Testing twelve moments of four fermion modes

The c are fermion operators, and n = c†c. Does any state have these means?
  (a) ⟨n₁⟩ = 0.44, ⟨n₂⟩ = 0.56, ⟨n₃⟩ = 0.46, ⟨n₁n₃⟩ = 0.16, ⟨n₁n₄⟩ = 0.14, ⟨n₂n₃⟩ = 0.36, ⟨n₂n₄⟩ = 0.16, ⟨n₃n₄⟩ = 0.04, ⟨n₁c†₃c₄⟩ = 0.12, ⟨n₃c†₁c₂⟩ = 0.36, ⟨c†₁c†₂c₄c₃⟩ = −0.16, ⟨c†₁c†₄c₃c₂⟩ = 0.12
  (b) ⟨n₁⟩ = 0.5, ⟨n₂⟩ = 1, ⟨n₃⟩ = 1, ⟨n₁n₃⟩ = 0.45, ⟨n₁n₄⟩ = 0.35, ⟨n₂n₃⟩ = 0.25, ⟨n₂n₄⟩ = 0.45, ⟨n₃n₄⟩ = 0.8, ⟨n₁c†₃c₄⟩ = 0.15, ⟨n₃c†₁c₂⟩ = −0.35, ⟨c†₁c†₂c₄c₃⟩ = −0.2, ⟨c†₁c†₄c₃c₂⟩ = 0.15
  (c) ⟨n₁⟩ = 0.8, ⟨n₂⟩ = 0.3, ⟨n₃⟩ = 0.5, ⟨n₁n₃⟩ = 0.4, ⟨n₁n₄⟩ = 0.4, ⟨n₂n₃⟩ = 0, ⟨n₂n₄⟩ = 0.1, ⟨n₃n₄⟩ = 0, ⟨n₁c†₃c₄⟩ = 0.4, ⟨n₃c†₁c₂⟩ = −0.4, ⟨c†₁c†₂c₄c₃⟩ = −0.2, ⟨c†₁c†₄c₃c₂⟩ = −0.2
  (d) ⟨n₁⟩ = 0.3, ⟨n₂⟩ = 0.6, ⟨n₃⟩ = 0.7, ⟨n₁n₃⟩ = 0.05, ⟨n₁n₄⟩ = 0, ⟨n₂n₃⟩ = 0.2, ⟨n₂n₄⟩ = 0.45, ⟨n₃n₄⟩ = 0.15, ⟨n₁c†₃c₄⟩ = 0.1, ⟨n₃c†₁c₂⟩ = 0.2, ⟨c†₁c†₂c₄c₃⟩ = −0.25, ⟨c†₁c†₄c₃c₂⟩ = −0.2

(a) For A = x₁·n₁c₂ + x₂·c†₂c₄c₃ + x₃·n₃c₁ + x₄·c†₃c₄c₁ with real x, every state has ⟨A†A + AA†⟩ = xᵀMx ≥ 0 (the T2 condition). Here Mᵢⱼ is the real part of ⟨Oᵢ†Oⱼ + OⱼOᵢ†⟩, for the operators O in A. The given means are real, so the adjoint of each operator has the same mean:
  M₁₁ = ⟨n₁⟩; M₁₂ = 0; M₁₃ = −⟨n₃c†₁c₂⟩; M₁₄ = −⟨c†₁c†₄c₃c₂⟩
  M₂₂ = ⟨n₂⟩ − ⟨n₂n₃⟩ − ⟨n₂n₄⟩ + ⟨n₃n₄⟩; M₂₃ = −⟨c†₁c†₂c₄c₃⟩; M₂₄ = 0
  M₃₃ = ⟨n₃⟩; M₃₄ = ⟨n₁c†₃c₄⟩
  M₄₄ = ⟨n₃⟩ − ⟨n₁n₃⟩ + ⟨n₁n₄⟩ − ⟨n₃n₄⟩
With the given numbers, M = [[0.44, 0, −0.36, −0.12], [0, 0.08, 0.16, 0], [−0.36, 0.16, 0.46, 0.12], [−0.12, 0, 0.12, 0.4]]. No principal 2 × 2 minor is negative. Completing squares,
  50xᵀMx = 4(x₂ + 2x₃)² + (1/7)(−18x₁ + 7x₃ + 6x₄)² + (1/182)(33x₁ + 52x₄)² − (787/26)x₁².

The squared forms are independent, so a negative coefficient makes xᵀMx negative for some x, and no state has these means. For example, A = n₁c₂ + n₃c₁ − c†₂c₄c₃ demands ⟨n₁⟩ + ⟨n₂⟩ + ⟨n₃⟩ − ⟨n₂n₃⟩ − ⟨n₂n₄⟩ + ⟨n₃n₄⟩ − 2⟨n₃c†₁c₂⟩ + 2⟨c†₁c†₂c₄c₃⟩ ≥ 0, but 0.44 + 0.56 + 0.46 − 0.36 − 0.16 + 0.04 − 2·0.36 + 2·(−0.16) = −0.06.

(b) With the given numbers, M = [[0.5, 0, 0.35, −0.15], [0, 1.1, 0.2, 0], [0.35, 0.2, 1, 0.15], [−0.15, 0, 0.15, 0.1]]. Completing squares,
  20xᵀMx = (2/11)(11x₂ + 2x₃)² + (1/2)(−3x₁ + 3x₃ + 2x₄)² + (1/22)(11x₁ + 23x₃)² − (102/11)x₃².

No state has these means: A = 2n₁c₂ − n₃c₁ + 3c†₃c₄c₁ demands 4⟨n₁⟩ + 10⟨n₃⟩ − 9⟨n₁n₃⟩ + 9⟨n₁n₄⟩ − 9⟨n₃n₄⟩ − 6⟨n₁c†₃c₄⟩ + 4⟨n₃c†₁c₂⟩ − 12⟨c†₁c†₄c₃c₂⟩ ≥ 0, but 4·0.5 + 10 − 9·0.45 + 9·0.35 − 9·0.8 − 6·0.15 + 4·(−0.35) − 12·0.15 = −0.2.

(c) With the given numbers, M = [[0.8, 0, 0.4, 0.2], [0, 0.2, 0.2, 0], [0.4, 0.2, 0.5, 0.4], [0.2, 0, 0.4, 0.5]]. Completing squares,
  10xᵀMx = 2(x₂ + x₃)² + (1/3)(4x₁ + 3x₃ + 4x₄)² + (1/6)(4x₁ − 5x₄)² − (9/2)x₄².

No state has these means: A = n₁c₂ − 2n₃c₁ + 2c†₂c₄c₃ + c†₃c₄c₁ demands ⟨n₁⟩ + 4⟨n₂⟩ + 5⟨n₃⟩ − ⟨n₁n₃⟩ + ⟨n₁n₄⟩ − 4⟨n₂n₃⟩ − 4⟨n₂n₄⟩ + 3⟨n₃n₄⟩ − 4⟨n₁c†₃c₄⟩ + 4⟨n₃c†₁c₂⟩ + 8⟨c†₁c†₂c₄c₃⟩ − 2⟨c†₁c†₄c₃c₂⟩ ≥ 0, but 0.8 + 4·0.3 + 5·0.5 − 0.4 + 0.4 − 4·0.1 − 4·0.4 + 4·(−0.4) + 8·(−0.2) − 2·(−0.2) = −0.3.

(d) With the given numbers, M = [[0.3, 0, −0.2, 0.2], [0, 0.1, 0.25, 0], [−0.2, 0.25, 0.7, 0.1], [0.2, 0, 0.1, 0.5]]. Completing squares,
  20xᵀMx = (1/2)(2x₂ + 5x₃)² + (2/3)(3x₁ − 2x₃ + 2x₄)² + (2/33)(7x₃ + 11x₄)² − (91/22)x₃².

No state has these means: A = n₁c₂ + n₃c₁ − 2c†₂c₄c₃ − c†₃c₄c₁ demands ⟨n₁⟩ + 4⟨n₂⟩ + 2⟨n₃⟩ − ⟨n₁n₃⟩ + ⟨n₁n₄⟩ − 4⟨n₂n₃⟩ − 4⟨n₂n₄⟩ + 3⟨n₃n₄⟩ − 2⟨n₁c†₃c₄⟩ − 2⟨n₃c†₁c₂⟩ + 4⟨c†₁c†₂c₄c₃⟩ + 2⟨c†₁c†₄c₃c₂⟩ ≥ 0, but 0.3 + 4·0.6 + 2·0.7 − 0.05 − 4·0.2 − 4·0.45 + 3·0.15 − 2·0.1 − 2·0.2 + 4·(−0.25) + 2·(−0.2) = −0.1.